Temple and Lehmann bounds for a harmonic trap with a Gaussian dimple in the p wave

In the continuum in three dimensions, H = −½∇² + V(r) (ħ = 1, unit mass), with V(r) = r²/2 − 20e^(−0.5r²). Bound the lowest level E with ℓ = 1, using N-term polynomials in r times r² e^(−3r) or in r² times r² e^(−1.75r²) as reduced radial functions. Errors are relative to the kinetic energy.

Bounds are rounded outwards (lower ones down, upper ones up), and Temple's parameter ρ is rounded down. Errors and the gap come from the printed numbers; errors marked "under" are worst cases, rounded up.

Temple's bound, E ≥ ⟨H⟩ − σ²/(ρ − ⟨H⟩) with σ² = ⟨H²⟩ − ⟨H⟩², follows from (H − E)(H − ρ) ≥ 0. It needs a ρ above ⟨H⟩ and no higher than the rest of this sector's spectrum. Interval arithmetic shows V + 1/r² ≥ 5.9769 + 0.4225/sinh²(0.65r) − 25.9753 sech²(0.65r). That Pöschl–Teller potential, a constant plus ½[α²s(s − 1)/sinh²(αr) − α²b(b + 1) sech²(αr)] with α = 0.65, s = 2 and b = 10.6, adds ½[−α²(b − s − 2n)²] to that constant for n nodes. It therefore has its second level at 5.9769 + ½[−(0.65·6.6)²] ≈ −3.225, so take ρ = −3.3. For reference, node counting gives −9.62044577 < E < −9.62044576, with a kinetic energy near 4.63. The tables give the N-term Ritz upper bound, that state's variance and Temple bound, and Lehmann's lower bound. Brackets give errors from the middle of the node count's interval.

For u = r² e^(−3r), Hu/u = 6/r − 4.5 + 0.5r² − 20e^(−0.5r²). ⟨1/r⟩ = 3/2 = 1.5, ⟨r²⟩ = 5/6 ≈ 0.833333 and ⟨e^(−0.5r²)⟩ ≈ 0.698628, so ⟨H⟩ ≈ −9.05589. The square is 36/r² − 54/r + 20.25 + 6r − 4.5r² + 0.25r⁴ − 240e^(−0.5r²)/r + 180e^(−0.5r²) − 20r²e^(−0.5r²) + 400e^(−r²), so ⟨H²⟩ ≈ 108.00 − 81.00 + 20.25 + 5.00 − 3.75 + 0.32 − 282.06 + 125.75 − 8.75 + 210.71 ≈ 94.47 and σ² ≈ 12.46. Temple subtracts 12.46/5.756 ≈ 2.165.
With u normalized and ru added, the matrices of 1, H and H² are S ≈ [[1, 0.833333], [0.833333, 0.833333]], H ≈ [[−9.05589, −7.44946], [−7.44946, −6.35118]] and G ≈ [[94.4732, 69.4805], [69.4805, 58.1503]]. From the unrounded entries, Ritz's equation is λ² + 10.6703λ + 14.5521 ≈ 0. Lehmann's bound, the best Temple bound in the span, is the root below ρ of det(G − ρH − λ(H − ρS)), here λ² − 18.1877λ − 284.746 ≈ 0.
N | Ritz | its σ² | its Temple bound | Lehmann
1 | −9.05 (12%) | 12.5 | −11.23 (35%) | −11.23 (35%)
2 | −9.06 (12%) | 14.0 | −11.50 (41%) | −10.08 (9.9%)
3 | −9.47 (3.2%) | 2.25 | −9.84 (4.7%) | −9.698 (1.7%)
4 | −9.597 (0.51%) | 1.38 | −9.82 (4.3%) | −9.694 (1.6%)
6 | −9.610 (0.23%) | 0.426 | −9.678 (1.2%) | −9.6303 (0.21%)
8 | −9.61979 (0.014%) | 0.0956 | −9.635 (0.31%) | −9.6253 (0.10%)
At N = 8 (1.5 s), the Ritz state's innermost 1% of probability carries 82% of σ², and its outermost 1% carries 3%.

For u = r² e^(−1.75r²), Hu/u = 8.75 − 5.625r² − 20e^(−0.5r²). ⟨r²⟩ = 5/7 ≈ 0.7142857 and ⟨e^(−0.5r²)⟩ = 49√14/256 ≈ 0.7161766, so ⟨H⟩ ≈ −9.591389. The square is 76.5625 − 98.4375r² + 31.640625r⁴ − 350e^(−0.5r²) + 225r²e^(−0.5r²) + 400e^(−r²), so ⟨H²⟩ ≈ 76.5625 − 70.3125 + 22.6004 − 250.6618 + 100.7123 + 213.4022 ≈ 92.3031 and σ² ≈ 0.3084. Temple subtracts 0.3084/6.291 ≈ 0.04902.
Adding r²u gives S ≈ [[1, 0.714286], [0.714286, 0.714286]], H ≈ [[−9.59139, −6.72006], [−6.72006, −5.32043]] and G ≈ [[92.3031, 64.3656], [64.3656, 46.9314]]. From the unrounded entries, Ritz's equation is λ² + 12.5995λ + 28.7680 ≈ 0. Lehmann's is λ² + 9.20494λ − 4.15555 ≈ 0.
N | Ritz | its σ² | its Temple bound | Lehmann
1 | −9.591 (0.64%) | 0.3084 | −9.641 (0.44%) | −9.641 (0.44%)
2 | −9.604 (0.36%) | 0.210 | −9.638 (0.38%) | −9.637 (0.36%)
3 | −9.620215 (0.0050%) | 0.00555 | −9.62110 (0.014%) | −9.62097 (0.011%)
4 | −9.620318 (0.0028%) | 0.00295 | −9.62079 (0.0074%) | −9.62074 (0.0064%)
6 | −9.62044436 (0.000030%) | 0.0000452 | −9.6204516 (0.00013%) | −9.6204509 (0.00011%)
8 | −9.620445741 (under 7×10⁻⁷%) | 8.42×10⁻⁷ | −9.62044588 (2.5×10⁻⁶%) | −9.620445859 (2.0×10⁻⁶%)
At N = 8 (0.2 s), the Ritz state's innermost 1% of probability carries 10% of σ², and its outermost 1% carries 48%. The node count's ρ = −3.16 would take Lehmann's bound to −9.620445855 (1.9×10⁻⁶%).

With ρ = −3.3, the tables give at best −9.620445859 ≤ E ≤ −9.620445741, a gap of 2.5×10⁻⁶%.